Charge transfer with three strictly correlated electrons on 10 sites of a honeycomb lattice

A finite lattice model has three electrons, at most one per site. Along two unit vectors at 60°, the sites are A (3,0), B (4,0), C (1,1), D (2,1), E (4,1), F (2,2), G (3,2), H (0,3), J (1,3), K (1,4):

     A B
  C D   E
     F G
  H J
     K

The Coulomb pair energy 36/r is rounded to w = 36, 21, 18, 14, 12, 10, 10 at squared distances r² = 1, 3, 4, 7, 9, 12, 13. For 0 ≤ x ≤ 0.5 the mean occupations are ρ = A 0.3, B 0.2, C 0.8 − x, D 0.5 − x, E 0.1, F 0.1 + x, G x, H 0.6 − x, J 0.3, K 0.1 + x. A plan is a mixture of configurations (lists of occupied sites) with these means, and V(x) is the least mean repulsion of any plan.

The pair energies are
   B  C  D  E  F  G  H  J  K
A 36 21 36 21 21 18 12 14 10
B    14 21 36 18 21 10 12 10
C       36 12 21 14 21 18 12
D          18 36 21 18 21 14
E             21 36 10 14 12
F                36 21 36 21
G                   14 21 18
H                      36 21
J                         36

Lower bounds. For a potential u on the sites, let c be the least of repulsion minus summed u over the 120 configurations. Averaging over a plan gives V(x) ≥ c + Σ u_i ρ_i(x), a line of slope u_F + u_G + u_K − u_C − u_D − u_H. Each u below is optimal at the stated x, and a configuration that attains c is in brackets.
1. At x = 0, u = (12, 3, 29, 33, 0, 21, 7, 20, 19, 7) has c = 54 − 61 = −7 (ACH) and Σuρ = 64.4 − 47x, so V ≥ 57.4 − 47x.
2. At x = 0.5, u = (3, 0, 3, 12, 5, 32, 24, 3, 14, 5) has c = 52 − 40 = 12 (AFK) and Σuρ = 19.5 + 43x, so V ≥ 31.5 + 43x.
3. Lines 1 and 2 cross at x ≈ 0.29, where u = (7, 0, 9, 16, 0, 18, 8, 9, 15, 7) has c = 43 − 23 = 20 (ACK) and Σuρ = 29.7 − x, so V ≥ 49.7 − x.
4. Lines 1 and 3 cross at x ≈ 0.17, where u = (12, 3, 21, 27, 0, 23, 7, 16, 17, 7) has c = 53 − 50 = 3 (ACJ) and Σuρ = 52.2 − 27x, so V ≥ 55.2 − 27x.
5. Lines 2 and 3 cross at x ≈ 0.41, where u = (3, 0, 3, 12, 3, 20, 12, 3, 12, 3) has c = 52 − 26 = 26 (AFK) and Σuρ = 17.3 + 17x, so V ≥ 43.3 + 17x.
6. Lines 1 and 4 cross at x = 0.11, where u = (12, 3, 25, 31, 0, 23, 7, 16, 17, 7) has c = 53 − 54 = −1 (ACJ) and Σuρ = 57.4 − 35x, so V ≥ 56.4 − 35x.
7. Lines 3 and 4 cross at x ≈ 0.21, where u = (9, 0, 12, 21, 0, 20, 7, 10, 17, 7) has c = 53 − 38 = 15 (ACJ) and Σuρ = 36.6 − 9x, so V ≥ 51.6 − 9x.
8. Lines 3 and 5 cross at x ≈ 0.36, where u = (3, 0, 5, 14, 0, 19, 9, 5, 14, 5) has c = 52 − 27 = 25 (AFK) and Σuρ = 21.5 + 9x, so V ≥ 46.5 + 9x.
9. Lines 2 and 5 cross at x ≈ 0.45, where u = (3, 0, 3, 12, 3, 30, 22, 3, 12, 3) has c = 52 − 36 = 16 (AFK) and Σuρ = 18.3 + 37x, so V ≥ 34.3 + 37x.
10. Lines 1 and 6 cross at x ≈ 0.08, where u = (12, 3, 27, 31, 0, 21, 7, 18, 17, 7) has c = 54 − 57 = −3 (ACH) and Σuρ = 60 − 41x, so V ≥ 57 − 41x.
11. Lines 3 and 7 cross at x ≈ 0.24, where u = (8, 0, 10, 19, 0, 19, 7, 9, 16, 7) has c = 43 − 25 = 18 (ACK) and Σuρ = 32.7 − 5x, so V ≥ 50.7 − 5x.
12. Lines 3 and 8 cross at x = 0.32, where u = (5, 0, 7, 14, 0, 19, 9, 9, 16, 7) has c = 54 − 33 = 21 (AFH) and Σuρ = 26.9 + 5x, so V ≥ 47.9 + 5x.

Upper bounds. At both ends, and wherever the highest line changes, a plan attains it:
x = 0: 0.2 ACJ + 0.2 CDH + 0.1 ACH + 0.1 BCJ + 0.1 BDH + 0.1 CDK + 0.1 CFH + 0.1 DEH costs 0.2·53 + 0.2·75 + 0.1·54 + 0.1·44 + 0.1·49 + 0.1·62 + 0.1·63 + 0.1·46 = 57.4.
Lines 1 and 10, x = 0.4/6 = 1/15: 0.2 ACJ + 1/6 CDK + 1/6 CFH + 0.1 ACH + 0.1 BCJ + 0.1 BDH + 0.1 DEH + 1/15 DGH costs 0.2·53 + (1/6)·62 + (1/6)·63 + 0.1·54 + 0.1·44 + 0.1·49 + 0.1·46 + (1/15)·53 = 814/15.
Lines 10 and 6, x = 0.6/6 = 0.1: 0.2 ACJ + 0.2 CFH + 0.1 ACK + 0.1 BCJ + 0.1 BDH + 0.1 CDK + 0.1 DEH + 0.1 DGH costs 0.2·53 + 0.2·63 + 0.1·43 + 0.1·44 + 0.1·49 + 0.1·62 + 0.1·46 + 0.1·53 = 52.9.
Lines 6 and 4, x = 1.2/8 = 0.15: 0.2 ACJ + 0.15 CFK + 0.15 DGH + 0.1 ACK + 0.1 BCJ + 0.1 BDH + 0.1 CFH + 0.1 DEH costs 0.2·53 + 0.15·54 + 0.15·53 + 0.1·43 + 0.1·44 + 0.1·49 + 0.1·63 + 0.1·46 = 51.15.
Lines 4 and 7, x = 3.6/18 = 0.2: 0.2 BCJ + 0.2 CFK + 0.2 DGH + 0.1 ACJ + 0.1 ACK + 0.1 AFH + 0.1 DEH costs 0.2·44 + 0.2·54 + 0.2·53 + 0.1·53 + 0.1·43 + 0.1·54 + 0.1·46 = 49.8.
Lines 7 and 11, x = 0.9/4 = 0.225: 0.225 DGH + 0.2 BCJ + 0.175 CFK + 0.15 ACK + 0.15 AFH + 0.05 CEJ + 0.05 DEJ costs 0.225·53 + 0.2·44 + 0.175·54 + 0.15·43 + 0.15·54 + 0.05·44 + 0.05·53 = 49.575.
Lines 11 and 3, x = 1/4 = 0.25: 0.25 DGH + 0.2 BCJ + 0.15 CFK + 0.1 ACK + 0.1 AFH + 0.1 AFK + 0.1 CEJ costs 0.25·53 + 0.2·44 + 0.15·54 + 0.1·43 + 0.1·54 + 0.1·52 + 0.1·44 = 49.45.
Lines 3 and 12, x = 1.8/6 = 0.3: 0.2 AFK + 0.2 BCJ + 0.2 DGH + 0.1 AFH + 0.1 CEJ + 0.1 CFK + 0.1 CGK costs 0.2·52 + 0.2·44 + 0.2·53 + 0.1·54 + 0.1·44 + 0.1·54 + 0.1·44 = 49.4.
Lines 12 and 8, x = 1.4/4 = 0.35: 0.3 AFK + 0.15 DGH + 0.1 BCJ + 0.1 BFH + 0.1 CEJ + 0.1 CGJ + 0.1 CGK + 0.05 CFK costs 0.3·52 + 0.15·53 + 0.1·44 + 0.1·49 + 0.1·44 + 0.1·53 + 0.1·44 + 0.05·54 = 49.65.
Lines 8 and 5, x = 3.2/8 = 0.4: 0.3 AFK + 0.2 BFH + 0.2 CGJ + 0.2 CGK + 0.1 DEJ costs 0.3·52 + 0.2·49 + 0.2·53 + 0.2·44 + 0.1·53 = 50.1.
Lines 5 and 9, x = 9/20 = 0.45: 0.25 AFK + 0.25 CGJ + 0.2 BFK + 0.1 CGK + 0.1 EFH + 0.05 AGJ + 0.05 DGH costs 0.25·52 + 0.25·53 + 0.2·49 + 0.1·44 + 0.1·52 + 0.05·53 + 0.05·53 = 50.95.
Lines 9 and 2, x = 2.8/6 = 7/15: 7/30 AFK + 7/30 CGJ + 0.2 BFK + 0.1 CGK + 0.1 EFH + 1/15 AGJ + 1/30 DGK + 1/30 FGH costs (7/30)·52 + (7/30)·53 + 0.2·49 + 0.1·44 + 0.1·52 + (1/15)·53 + (1/30)·53 + (1/30)·71 = 1547/30.
x = 0.5: 0.2 AFK + 0.2 BFK + 0.2 CGJ + 0.1 AGJ + 0.1 CGK + 0.1 EFK + 0.1 FGH costs 0.2·52 + 0.2·49 + 0.2·53 + 0.1·53 + 0.1·44 + 0.1·54 + 0.1·71 = 53.
Mixing neighbouring plans attains it in between, so V is exact throughout. Its greatest sag below its end-to-end chord is 5.85, and relative to that the largest gap was 95% with 2 lines, 20% with 3, 18% with 4, 6.1% with 5 to 7 and 2.1% with 8 to 11.

At a kink two potentials are optimal, so their difference stops a combination of counts n from fluctuating:
x | slope | in every optimal plan
1/15 | −47 → −41 | n(CDHJ) = 2
0.1 | −41 → −35 | n(F) − n(CH) = −1
0.15 | −35 → −27 | n(CD) = 1
0.2 | −27 → −9 | 3n(C) + 2n(DH) + n(ABF) = 4, and also n(CH) = 1
0.225 | −9 → −5 | n(BEGK) − n(CD) = 0
0.25 | −5 → −1 | 2n(G) + n(BEHK) − 2n(D) = 1
0.3 | −1 → 5 | n(FGJ) − 2n(ACD) = −1
0.35 | 5 → 9 | 2n(H) + n(ACJK) = 2
0.4 | 9 → 17 | 5n(EG) + 3n(F) + 2n(AB) = 5, and also n(CDF) = 1
0.45 | 17 → 37 | n(FG) = 1
7/15 | 37 → 43 | n(EFGJK) = 2
For any bias b between 17 and 37, V(x) − bx is least at x = 0.45.